Sturmian bounds for He₄H₃¹⁰⁺ as a piece of the face-centred cubic lattice

Nuclei 1–7, of charges 1, 2, 1, 2, 1, 2, 2, are fixed at (0,0,1), (0,1,0), (0,1,2), (0,2,1), (1,0,2), (2,0,1) and (2,1,2), in units of 1.2/√2. An electron in ℝ³, at distances r₁, …, r₇ from them, has H = −½Δ − 1/r₁ − 2/r₂ − 1/r₃ − 2/r₄ − 1/r₅ − 2/r₆ − 2/r₇ in atomic units. We enclose its ground energy E.

Bounds are rounded outwards (lower ones down, upper ones up), and the ratios Mv/v up for E's lower bound and down for its upper one. Gaps and percentages of −E come from the printed bounds.

The point group Cs makes the sites within {1,3}, {2,4} and {6,7} equivalent. The table gives the distances Rᵢⱼ, the potential of the other charges Zⱼ, and ⟨H⟩ (rounded up) in each nucleus's own 1s orbital. Distances, overlaps and matrices are shown rounded, but used unrounded.
site | to 1 | to 2 | to 3 | to 4 | to 5 | to 6 | to 7 | Σ Zⱼ/Rᵢⱼ | 1s energy
1 | 0 | 1.2 | 1.2 | 1.70 | 1.2 | 1.70 | 2.08 | 6.65 | −6.22
2 | 1.2 | 0 | 1.70 | 1.2 | 2.08 | 2.08 | 2.4 | 5.37 | −7.29
5 | 1.2 | 2.08 | 1.2 | 2.08 | 0 | 1.2 | 1.2 | 6.92 | −6.33
6 | 1.70 | 2.08 | 2.08 | 2.4 | 1.2 | 0 | 1.2 | 5.37 | −7.29
Site 2 gives E ≤ −7.29, and merging all 11 units of charge gives E ≥ −60.5.

In the inner product of −½Δ + k²/2, k/rᵢ = Σₙ Pᵢₙ/n, where Pᵢₙ projects on the n² Sturmians of shell n about site i (hydrogen orbitals, all with exponent k). So H ≥ −k²/2 exactly when K = Σ ZᵢPᵢₙ/n is at most k (Birman–Schwinger). Past shell N, replacing 1/n by 1/(N+1) raises K and gives a lower bound on E, while replacing it by 0 gives an upper bound. As Σₙ Pᵢₙ = 1, either leaves a finite matrix.

For N = 1, K ≤ 5.5 + ½Σ ZᵢPᵢ₁, and that sum's nonzero eigenvalues are those of Mᵢⱼ = S(Rᵢⱼ)Zⱼ, with the overlap S(R) = (1+kR)e^(−kR). For a positive v, the top one lies between the least and greatest (Mv)ᵢ/vᵢ (Collatz–Wielandt). At k = 6.6, S(1.2) = 0.0032 and the rest are under 0.0005. With v = 1 the greatest ratio is 2.010. So K ≤ 5.5 + 2.010/2 ≤ 6.6, and E ≥ −21.78.
For the upper bound, K ≥ Σ ZᵢPᵢ₁. At k = 2.55, S(1.2) = 0.190, S(1.70) = 0.070, S(2.08) = 0.031 and S(2.4) = 0.016. Here are M, with its columns summed over equivalent sites, and a v:
M | 1,3 | 2,4 | 5 | 6,7 | v | Mv/v
1 | 1.190 | 0.521 | 0.190 | 0.204 | 1 | 2.830
2 | 0.261 | 2.381 | 0.031 | 0.094 | 2 | 2.620
5 | 0.381 | 0.126 | 1 | 0.761 | 1 | 3.155
6 | 0.102 | 0.094 | 0.190 | 2.381 | 2 | 2.620
So K reaches 2.620 ≥ 2.55, and E ≤ −3.25125.

More shells, with k tuned, give these bounds in interval arithmetic. Only functions invariant under Cs are needed, as the ground state is positive.
N | functions | tail 11/(N+1) | lower | upper | gap/(−E) | time
1 | 4 | 11/2 | −21.2 | −3.4 | 213% | 50 ms
2 | 19 | 11/3 | −12.7 | −4.9 | 93% | 60 ms
3 | 52 | 11/4 | −9.72 | −6.52 | 38% | 50 ms
4 | 110 | 11/5 | −8.79 | −7.59 | 14% | 80 ms
6 | 329 | 11/7 | −8.46 | −8.24 | 2.6% | 0.2 s
8 | 732 | 11/9 | −8.407 | −8.328 | 0.95% | 1.1 s
11 | 1804 | 11/12 | −8.388 | −8.355 | 0.39% | 6.2 s
From N = 6 to 11 the gap falls like N^−3.1. The upper bound passes site 2's −7.29 by N = 4. An uncertified Ritz calculation in 373 Gaussians gives −8.376.

A cut only misprices the weight beyond it. Here, uncertified, are the N = 11 trial state's weights ⟨Pᵢₙ⟩ in percent, the Gaussians' ⟨1/rᵢ⟩ = −∂E/∂Zᵢ, and the same derivative of the N = 2 lower bound.
site | n=1 | 2 | 3 | 4 | 5 | n>5 | ⟨1/rᵢ⟩ | at N=2
1 | 5.9 | 19.0 | 30.8 | 24.9 | 11.3 | 8.1 | 0.847 | 1.62
2 | 11.1 | 16.0 | 21.1 | 20.3 | 15.4 | 16.1 | 0.893 | 2.05
5 | 8.6 | 23.4 | 30.1 | 18.6 | 9.7 | 9.6 | 0.921 | 1.63
6 | 12.4 | 17.8 | 22.6 | 19.7 | 13.8 | 13.7 | 0.940 | 2.83
So ⟨−½Δ⟩ ≈ −8.376 + 2×0.847 + 4×0.893 + 0.921 + 4×0.940 ≈ 1.6. Cutting only some sites from 8 shells to 2 drops the lower bound from −8.407 to −9.976 for {2,4} (19% of −E), −9.934 for {6,7} (18%), −8.809 for {1,3} (4.8%) and −8.575 for {5} (2.0%).